A Schur complement for atoms coupled to cavities on a star with four arms

The bonds ⟨ij⟩ are 1–2, 1–3, 1–4, 1–5. N bosonic excitations hop by −Σ t(bᵢ†bⱼ + bⱼ†bᵢ). On sites 2, 3, 4 and 5 a two-level atom holds at most one, at energy δ, and elsewhere a cavity holds any number, at energy 0. Enclose the lowest eigenvalue E₀ for
  (a) N = 3; t = 3; δ = 2
  (b) N = 3; t = 1; δ = −3
  (c) N = 3; t = 1; δ = 1
  (d) N = 3; t = 3; δ = −8

Bounds, including intermediate ones, are rounded outwards (lower ones down, upper ones up). Percentages come from the rounded numbers as printed.

(a) Use the symmetric wavefunction ψ of the N positions, labelled by the sites' occupations. A hop from a site with n bosons then carries a factor n. No off-diagonal element is positive, so by Perron–Frobenius some ground state is nonnegative and has every symmetry. Up to the site permutations (2 3 4 5) and (2 3), the amplitudes (with their weights) are ψ₁ on 30000 (1), ψ₂ on 21000 (12), ψ₃ on 11100 (36), ψ₄ on 01110 (24). The weight w counts the configurations that share an amplitude, times N!/Π nᵢ!. H is symmetric for the squared norm Σ wψ², and ⟨H⟩ = Σ wψ(Hψ)/Σ wψ². On the amplitudes, H acts as
  (Hψ)₁ = −36ψ₂
  (Hψ)₂ = −3ψ₁ + 2ψ₂ − 18ψ₃
  (Hψ)₃ = −6ψ₂ + 4ψ₃ − 6ψ₄
  (Hψ)₄ = −9ψ₃ + 6ψ₄

Single out ψ₁, which has the lowest diagonal entry. Call its index a, and write Hₐₖ for the coefficient of ψₖ in (Hψ)ₐ. The block Q of the other amplitudes has no positive off-diagonal element. So for any positive vector u, it exceeds the diagonal matrix of the ratios dₖ = (Qu)ₖ/uₖ by a sum of squares. Eliminating those amplitudes then proves H ≥ E, if E is below every dₖ and Σₖ HₐₖHₖₐ/(dₖ − E) ≤ Hₐₐ − E. With u = (14, 6, 3) the ratios are −40/7, −13, −12, and E = −13.64 passes:
  108/(−40/7 + 13.64) ≤ 13.6266 ≤ 13.64.

For an upper bound, ψ = (13, 5, 2, 1) has Hψ = (−180, −65, −28, −12) and ⟨H⟩ = (−2340 − 3900 − 2016 − 288)/(169 + 300 + 144 + 24) = −8544/637 ≤ −13.4128. Second-order perturbation theory, Hₐₐ − Σₖ HₐₖHₖₐ/(Hₖₖ − Hₐₐ), gives −54, provably too low.

Hence −13.64 ≤ E₀ ≤ −13.4128, a gap of 1.7% of the trial energy's depth below the best unsymmetrized configuration (at 0). Numerically (uncertified) E₀ ≈ −13.4223, so the lower bound has 96% of the slack.

(b) Now
  (Hψ)₁ = −12ψ₂
  (Hψ)₂ = −ψ₁ − 3ψ₂ − 6ψ₃
  (Hψ)₃ = −2ψ₂ − 6ψ₃ − 2ψ₄
  (Hψ)₄ = −3ψ₃ − 9ψ₄

Single out ψ₄. With u = (3, 2, 2) the ratios are −8, −21/2, −8, and E = −11 passes:
  6/(−8 + 11) ≤ 2.0000 ≤ −9 + 11 = 2.

With u = (9, 8, 9) the ratios are −32/3, −87/8, −70/9, and E = −10.92 passes:
  6/(−70/9 + 10.92) ≤ 1.9095 ≤ −9 + 10.92 = 1.92.

For an upper bound, ψ = (7, 6, 7, 11) has Hψ = (−72, −67, −76, −120) and ⟨H⟩ = (−504 − 4824 − 19152 − 31680)/(49 + 432 + 1764 + 2904) ≤ −10.9069. Second-order perturbation theory gives −9 − 2 = −11, provably too low.

Hence −10.92 ≤ E₀ ≤ −10.9069, a gap of 0.69% of the trial energy's depth below the best unsymmetrized configuration (at −9). Numerically E₀ ≈ −10.9078, so the lower bound has 93% of the slack.

(c) Now
  (Hψ)₁ = −12ψ₂
  (Hψ)₂ = −ψ₁ + ψ₂ − 6ψ₃
  (Hψ)₃ = −2ψ₂ + 2ψ₃ − 2ψ₄
  (Hψ)₄ = −3ψ₃ + 3ψ₄

Single out ψ₁. With u = (4, 2, 1) the ratios are −2, −3, −3, and E = −4.61 passes:
  12/(−2 + 4.61) ≤ 4.5978 ≤ 4.61.

With u = (5, 2, 1) the ratios are −7/5, −4, −3, and E = −4.24 passes:
  12/(−7/5 + 4.24) ≤ 4.2254 ≤ 4.24.

For an upper bound, ψ = (22, 8, 3, 1) has Hψ = (−96, −32, −12, −6) and ⟨H⟩ = (−2112 − 3072 − 1296 − 144)/(484 + 768 + 324 + 24) = −4.14. Second-order perturbation theory gives −12, provably too low.

Hence −4.24 ≤ E₀ ≤ −4.14, a gap of 2.4% of the trial energy's depth below the best unsymmetrized configuration (at 0). Numerically E₀ ≈ −4.1505, so the lower bound has 90% of the slack.

(d) Now
  (Hψ)₁ = −36ψ₂
  (Hψ)₂ = −3ψ₁ − 8ψ₂ − 18ψ₃
  (Hψ)₃ = −6ψ₂ − 16ψ₃ − 6ψ₄
  (Hψ)₄ = −9ψ₃ − 24ψ₄

Single out ψ₄. With u = (6, 5, 5) the ratios are −30, −148/5, −22, and E = −30.42 passes:
  54/(−22 + 30.42) ≤ 6.4134 ≤ −24 + 30.42 = 6.42.

For an upper bound, ψ = (6, 5, 5, 7) has Hψ = (−180, −148, −152, −213) and ⟨H⟩ = (−1080 − 8880 − 27360 − 35784)/(36 + 300 + 900 + 1176) = −6092/201 ≤ −30.3084. Second-order perturbation theory gives −24 − 27/4 = −30.75, provably too low.

Hence −30.42 ≤ E₀ ≤ −30.3084, a gap of 1.8% of the trial energy's depth below the best unsymmetrized configuration (at −24). Numerically E₀ ≈ −30.3133, so the lower bound has 96% of the slack.